CH⁶⁺ at a bond length of 0.4: a lower bound from the local energy, built term by term

An electron moves around two fixed nuclei on the z axis: A, of charge 6, at z = −0.2, and B, of charge 1, at z = 0.2. Its distances are a from A and b from B. E is the ground-state energy. In atomic units, without the constant Coulomb energy between A and B,
  H = −∇²/2 + V, with V = −6/a − 1/b.
A large variational calculation gives E ≈ −20.4806 (computed), and the continuum starts at 0. The task is to prove a lower bound without a basis set.

Use the prolate spheroidal coordinates λ = 5(a + b)/2 and μ = 5(a − b)/2, and let p = λ² − μ², so that λ ≥ 1, −1 ≤ μ ≤ 1 and V = 25μ/p − 35λ/p. The lowest state is unique and has no nodes, so it is a function of λ and μ. With Δ = ∇²,
  |∇λ|² = 25(λ² − 1)/p, |∇μ|² = 25(1 − μ²)/p, ∇λ·∇μ = 0, Δλ = 50λ/p, Δμ = −50μ/p.

The local energy of φ = exp(−S) is
  W = Hφ/φ = V + ΔS/2 − |∇S|²/2.
For any state ψ of this form, integration by parts gives ⟨ψ|H − W|ψ⟩ = ∫|∇ψ − ψ∇φ/φ|²/2 ≥ 0, so E ≥ inf W (Barta's inequality). Here S must be finite inside the region. It may have cusps, but no kink across a surface, which would add a delta function to W. W is concave in the coefficients of S, so optimizing them is a convex problem with one constraint for each configuration, and only a few constraints are active. Adding a multiple of f to S changes W at the rate Δf/2 − ∇S·∇f. It can raise the best bound by at most its coefficient times the sum of these rates, weighted by the active constraints' Lagrange multipliers. Limits are for ε → 0⁺. Where W diverges, the constraint is that its leading coefficient is not negative, and the rates are those of that coefficient. The rates use the printed coefficients. Multipliers and optimized values are only computed. The multipliers add up to 1, apart from those where W diverges, and negligible ones are left out. “Proved” means that W ≥ the bound, with its denominators cleared, was verified rigorously for all configurations by Bernstein subdivision. Proved bounds are rounded down, and the gaps and their percentages come from the bounds and E as printed.

Start with S = αλ + βμ, for which
  W = −25α²(λ² − 1)/(2p) − 25β²(1 − μ²)/(2p) + 5(5α − 7)λ/p + 25(1 − β)μ/p.
With β = 1 and α = 1.4, E ≥ −24.5 is proved, which leaves a gap of 4.0 to the computed E.
At the optimum, the active constraints are:
  (1) λ = 3, μ = 1 (on the axis, 0.40 from B): W = −25α²/2 + 75α/8 − 25β/8 − 10, multiplier 1
  (2) λ = 1, μ = ε − 1 (at A): εW → 25α/2 + 25β/2 − 30, multiplier 1.1
  (3) λ = 1 + ε, μ = 1 (at B): εW → 25α/2 − 25β/2 − 5, multiplier 0.9
Constraint (1) lies on μ = 1, where
  W = −25α²/2 + 25(1 − β)/(λ² − 1) + 5(5α − 7)λ/(λ² − 1).

Each new term comes from a scan of simple ones, with constants sized from the variational wave function. Every candidate in turn is added, with all the coefficients roughly optimized, and one is picked by how much of the gap it closes, with a penalty for a long Δf. The other candidates shown are sampled afterwards, favouring those that gain, but leaving out any that beat it or nearly tie. Pairs of the candidates shown are tried too, though some may be skipped. A pair is kept only if it looks clearly better than those tried that include the term picked and have no tiny coefficient. The search also tries dropping a term that it added earlier, or changing any constant in it. These tries are reported only when they are adopted.

Round 1. About 35 candidates are tried for a term γf, including these:
  f = ln(0.5 + λ + μ), Δf = (50(λ − μ)/(0.5 + λ + μ) + 25(μ² − λ²)/(0.5 + λ + μ)²)/p.
  f = ln(1 + λ²), Δf = (50(3λ² − 1)/(1 + λ²) + 100(λ² − λ⁴)/(1 + λ²)²)/p.
  f = 1/(3 − μ), Δf = (50(1 − μ²)/(3 − μ)³ − 50μ/(3 − μ)²)/p.
One more from the sample is left out, because its weighted sum of rates is unreliable.
With all the coefficients optimized again:
  f | rates at (1), (2), (3) | weighted sum | best γ | bound
  ln(0.5 + λ + μ) | −7.0, 50, 0 | 48 | no gain (meaning under about 1% of what is left to gain)
  ln(1 + λ²) | −17.4, 12.5, 12.5 | 7.6 | no gain
  1/(3 − μ) | −0.78, 0.78, −3.1 | −2.7 | −1.9 | −20.6
Keep 1/(3 − μ), so that S = αλ + βμ + γ/(3 − μ).
With γ = −1.9, β = 1.289 and α = 1.24, E ≥ −20.639 is proved, which leaves a gap of 0.16.
At the optimum, the active constraints are:
  (1) λ = 1.48, μ = −0.71 (0.15 from A): multiplier 0.9
  (2) λ = 1.5, μ = 0.7 (0.16 from B): multiplier 0.1

Round 2. About 30 candidates are tried for a term δf, including these:
  f = λ/(2 + λ), Δf = (50λ/(2 + λ) + 50(1 − 2λ²)/(2 + λ)² + 50(λ³ − λ)/(2 + λ)³)/p.
  f = ln(1.5 − μ), Δf = (50μ/(1.5 − μ) − 25(1 − μ²)/(1.5 − μ)²)/p.
  f = ln(10 + λ² − μ²), Δf = (100(λ² − μ² − λ⁴ + μ⁴)/(10 + λ² − μ²)² − 50(2 − 3λ² − 3μ²)/(10 + λ² − μ²))/p.
  f = ln(3 + λ + μ), Δf = (50(λ − μ)/(3 + λ + μ) + 25(μ² − λ²)/(3 + λ + μ)²)/p.
  f = ln(3 − μ²), Δf = (50(3μ² − 1)/(3 − μ²) + 100(μ⁴ − μ²)/(3 − μ²)²)/p.
  f = μ²/(1 + μ²), Δf = (50(1 − 3μ²)/(1 + μ²) + 50(7μ⁴ − 5μ²)/(1 + μ²)² + 200(μ⁴ − μ⁶)/(1 + μ²)³)/p.
With all the coefficients optimized again:
  f | rates at (1), (2) | weighted sum | best δ | bound
  λ/(2 + λ) | −0.83, −0.94 | −0.84 | −0.16 | −20.498
  ln(1.5 − μ) | −1.69, 15.2 | −0.001 | no gain
  ln(10 + λ² − μ²) | 0.53, 2.1 | 0.69 | 0.12 | −20.564
  ln(3 + λ + μ) | −0.32, −3.8 | −0.67 | −0.085 | −20.584
  ln(3 − μ²) | −3.0, 5.3 | −2.2 | −0.0051 | −20.623
  μ²/(1 + μ²) | −2.4, −12 | −3.4 | −0.0034 | −20.622
Keep λ/(2 + λ), so that S = αλ + βμ + γ/(3 − μ) + δλ/(2 + λ).
With δ = −0.161, γ = −1.88, β = 1.286 and α = 1.26893, E ≥ −20.4984 is proved, which leaves a gap of 0.018.
At the optimum, the active constraints are:
  (1) λ = 1.8, μ = −0.71 (0.22 from A): multiplier 0.85
  (2) λ = 1, μ = −0.71 (between A and B, 0.058 from A): multiplier 0.12
  (3) λ = 1, μ = 0.7 (between A and B, 0.060 from B): multiplier 0.03
Constraint (2) lies on λ = 1, where
  W = 5(45α + 10δ − 63)/(9(1 − μ²)) + 25(1 − β)μ/(1 − μ²) − 25γμ/((1 − μ²)(3 − μ)²) + 25γ/(3 − μ)³ − 25(β + γ/(3 − μ)²)²/2.

Round 3. About 25 candidates are tried for a term ηf, including these:
  f = μ⁵, Δf = 250(2μ³ − 3μ⁵)/p.
  f = ln(3 + λ² − μ²), Δf = (100(λ² − μ² − λ⁴ + μ⁴)/(3 + λ² − μ²)² − 50(2 − 3λ² − 3μ²)/(3 + λ² − μ²))/p.
  f = ln(3 + λ + μ).
  f = μ², Δf = 50(1 − 3μ²)/p.
  f = ln(3 + λ²), Δf = (50(3λ² − 1)/(3 + λ²) + 100(λ² − λ⁴)/(3 + λ²)²)/p.
  f = ln(10 + λ² − μ²).
With all the coefficients optimized again:
  f | rates at (1), (2), (3) | weighted sum | best η | bound
  μ⁵ | −15, −81, 17 | −22 | −0.00036 | −20.4916
  ln(3 + λ² − μ²) | −6.8, 22, 42 | −1.9 | −0.0044 | −20.4934
  ln(3 + λ + μ) | −2.65, 16.3, −2.39 | −0.37 | no gain
  μ² | 2.7, 15, −56 | 2.4 | 0.0055 | −20.4866
  ln(3 + λ²) | −5.4, 25, 25 | −0.84 | −0.0035 | −20.4965
  ln(10 + λ² − μ²) | −2.0, 8.0, 14 | −0.32 | −0.022 | −20.4926
Keep μ², so that S = αλ + βμ + γ/(3 − μ) + δλ/(2 + λ) + ημ².
With η = 0.0056, δ = −0.162, γ = −2.087, β = 1.30901 and α = 1.26863, E ≥ −20.4868 is proved, which leaves a gap of 0.0062.
At the optimum, the active constraints are:
  (1) λ = 1.8, μ = −0.6 (0.24 from A): multiplier 0.65
  (2) λ = 1.8, μ = 0.4 (0.28 from B): multiplier 0.25
  (3) λ = 1, μ = −0.61 (between A and B, 0.078 from A): multiplier 0.1
  (4) λ = 1, μ = ε − 1 (at A): εW → 25α/2 + 25β/2 + 25γ/32 + 25δ/9 − 25η − 30, multiplier 0.29

Round 4. About 20 candidates are tried for a term ζf, including these:
  f = μ²/(2 + λ), Δf = (50(1 − 3μ²)/(2 + λ) − 50λμ²/(2 + λ)² + 50μ²(λ² − 1)/(2 + λ)³)/p.
  f = 1/(1.5 − μ), Δf = (50(1 − μ²)/(1.5 − μ)³ − 50μ/(1.5 − μ)²)/p.
  f = ln(1.2 − μ²), Δf = (50(3μ² − 1)/(1.2 − μ²) + 100(μ⁴ − μ²)/(1.2 − μ²)²)/p.
  f = ln(0.5 + λ + μ).
  f = μ²/(0.5 + λ), Δf = (50(1 − 3μ²)/(0.5 + λ) − 50λμ²/(0.5 + λ)² + 50μ²(λ² − 1)/(0.5 + λ)³)/p.
  f = μ²/(1 + μ²).
The rates are left out, because not all their weighted sums are reliable.
With all the coefficients optimized again:
  f | best ζ | bound
  μ²/(2 + λ) | no gain
  1/(1.5 − μ) | 0.012 | −20.4844
  ln(1.2 − μ²) | 0.000012 | −20.4864
  ln(0.5 + λ + μ) | no gain
  μ²/(0.5 + λ) | no gain
  μ²/(1 + μ²) | −0.00098 | −20.4852
Keep 1/(1.5 − μ), so that S = αλ + βμ + γ/(3 − μ) + δλ/(2 + λ) + ημ² + ζ/(1.5 − μ).
With ζ = 0.0117, η = 0.0062, δ = −0.162, γ = −2.159, β = 1.31294 and α = 1.26853, E ≥ −20.4845 is proved, which leaves a gap of 0.0039.
At the optimum, the active constraints are:
  (1) λ = 1.8, μ = −1 (on the axis, 0.16 from A): multiplier 0.4
  (2) λ = 1.8, μ = −0.54 (0.25 from A): multiplier 0.29
  (3) λ = 1, μ = −0.54 (between A and B, 0.092 from A): multiplier 0.19
  (4) λ = 1.79, μ = 0.46 (0.27 from B): multiplier 0.1
  (5) λ = 1, μ = 0.46 (between A and B, 0.11 from B): multiplier 0.02
  (6) λ = 1 + ε, μ = 1 (at B): εW → 25α/2 − 25β/2 − 25γ/8 + 25δ/9 − 50ζ − 25η − 5, multiplier 0.0047
Constraint (1) lies on μ = −1, where
  W = 25δλ/((2 + λ)(λ² − 1)) − 25δ/(2 + λ)² − 25δλ²/((2 + λ)²(λ² − 1)) + 25δλ/(2 + λ)³ + (400β + 25γ + 64ζ − 800η − 400)/(16(λ² − 1)) + 5(5α − 7)λ/(λ² − 1) − 25(α + δ/(2 + λ) − δλ/(2 + λ)²)²/2.

Round 5. About 20 candidates are tried for a term κf, including these:
  f = μ⁵.
  f = μ⁴, Δf = 100(3μ² − 5μ⁴)/p.
  f = ln(3 + λ²).
  f = λμ², Δf = 50(λ − 2λμ²)/p.
  f = ln(0.5 + λ + μ).
With all the coefficients optimized again:
  f | rates at (1), (2), (3), (4), (5), (6) | weighted sum | best κ | bound
  μ⁵ | 56, −10, −43, 4.1, 16, −63 | 12 | 0.000067 | −20.4838
  μ⁴ | −45, 12, 50, 4.3, 16, −50 | −4.5 | −0.00014 | −20.4840
  ln(3 + λ²) | −6.5, −5.0, 18, −4.7, 16, 6.3 | −0.75 | −0.0035 | −20.4828
  λμ² | −51, 13, 45, −7.0, −4.6, −13 | −8.9 | no gain
  ln(0.5 + λ + μ) | −7.3, −10, 13, −8.3, −7.2, 0 | −4.3 | no gain
Keep ln(3 + λ²), so that S = αλ + βμ + γ/(3 − μ) + δλ/(2 + λ) + ημ² + ζ/(1.5 − μ) + κ ln(3 + λ²).
With κ = −0.0035, ζ = 0.0118, η = 0.0063, δ = −0.166, γ = −2.1634, β = 1.31337 and α = 1.27125, E ≥ −20.4829 is proved, which leaves a gap of 0.0023.

In all, S = 1.27125λ + 1.31337μ − 2.1634/(3 − μ) − 0.166λ/(2 + λ) + 0.0063μ² + 0.0118/(1.5 − μ) − 0.0035 ln(3 + λ²)
gives E ≥ −20.4829. The gap is 0.057% of the first one, and 0.011% of the binding energy. Optimized, all the terms give −20.4828, and leaving out one that was added earlier would give:
  without 1/(3 − μ): −20.559
  without λ/(2 + λ): −20.567
  without μ²: −20.4958
  without 1/(1.5 − μ): −20.4850